Jaynes–Cummings–Hubbard model on the zigzag chain at filling 2

Each site of the infinite zigzag chain (short bonds join i to i + 1, and long bonds i to i + 2) holds any number of photons a, and one two-level atom with lowering operator σ, so that n = a†a + σ†σ counts excitations. A site has 2 short bonds and 2 long bonds.
H = −Σ_short K_ij − ¼ Σ_long K_ij + Σ u_i, with K_ij = a_i†a_j + h.c. and u = −100(a†σ + σ†a).
Bound e, the lowest energy per site at mean density ⟨n⟩ = 2.

Bounds and percentage ranges are rounded outwards (lower ends down, upper ends up). Gaps and other percentages come from the printed numbers.

Anderson's bound writes H as a sum of overlapping cluster Hamiltonians h, each at least its lowest level. A chemical potential handles the density: replacing u by v = u + 40n shifts e by 80. Each h conserves N = Σ n, so small N can be diagonalized (levels at or near the minimum are rounded down, to certified floors). For the tail of large N, h is bounded by a sum of one-site floors, since ±K_ij ≤ n_i + n_j, and a tangent to the lower polariton, −100√n, gives u ≥ −103 − (2500/103)n.
A short bond has h = −K₁₂ + 0.4(v₁ + v₂). For N = 0…6 the lowest levels are 0, −24.503, −48.062, −50.07, −50.529, −48.903, −46.047. For whole n the floor is (545/103)n − 41.2 ≥ 5n − 41.2 on each end, so h ≥ 5N − 82.4, which is at least −47.4 from N = 7 on.
A long bond has 1/4 times the h of a short bond.
So e ≥ −80 − 50.529 − 12.6323 ≥ −143.162.

Trial states bound e from above. The best Gutzwiller product of one-site states that was found has probabilities P(0), P(1), … ≈ <0.001, 0.151, 0.704, 0.138, 0.007, <0.001, … with |⟨a⟩| = 0.95 and |⟨σ⟩| = 0.34. From its unrounded amplitudes, on-site energy −139.9185 and hopping −2.2371 give e ≤ −142.155. Products of clusters of 2 sites, holding 1/2 of the short bonds, give −142.232. Matrix-product states of bond dimension 2, 4, 8 and 12 give −142.349, −142.426, −142.436 and −142.437.

In the table, a cluster's bonds first have equal weights within a class, each with its share of its ends. Then each u, n and bond gets its own weight. The chemical potential is optimized for every entry. Sectors up to the listed N are certified one by one, on symmetric states, which hold the lowest level by Perron–Frobenius. A star is all the bonds at one site. A star's rim is the bonds among its tips. An asterisk means that the tail's floor is reached, so a higher N could do better. Gaps from the reweighted bounds to −142.437 are relative to T = 2.15, the size of the hopping energy in the matrix-product state.
clusters | sites | N ≤ | states in the largest sector | e ≥ (equal) | e ≥ (reweighted) | gap | seconds
bonds | 2, 2 | 18 | 37 | −143.162 | −143.162 | 34% | 0.2
pairs of adjacent bonds of one class | 3, 3 | 23 | 1082 | −142.841 | −142.803 | 17% | 4
triangles | 3 | 11 | 254 | −142.806 | −142.800 | 17% | 0.4
two triangles on one bond | 4 | 30 | 36110 | −142.667 | −142.639 | 9.4% | 31
stars | 5 | 22 | 86164 | −156.555* | −142.711* | 13% | 85
stars with their rims | 5 | 22 | 158028 | −142.636* | −142.592* | 7.2% | 110

For the stars with their rims, leaving the weights of n, of u or of the bonds unoptimized gives −142.600, −142.601 or −142.601. With all weights free, also making equivalent sites agree on every P(n) up to n = 5 gives −142.563. Thus −142.563 ≤ e ≤ −142.437, and the Gutzwiller bound is too high by 13% to 19% of T.

With the hopping scaled by s, using reweighted triangles:
s | e ≥ | Gutzwiller e ≤
1/4 | −141.504 | −141.421
1/2 | −141.772 | −141.421
3/4 | −142.220 | −141.663
5/4 | −143.465 | −142.758
3/2 | −144.183 | −143.421
2 | −145.714 | −144.854
As e is concave in s, the true hopping energy at s = 1 is at least (−145.714 + 142.437)/1 = −3.277 and at most (−142.437 + 141.772)/0.5 = −1.33.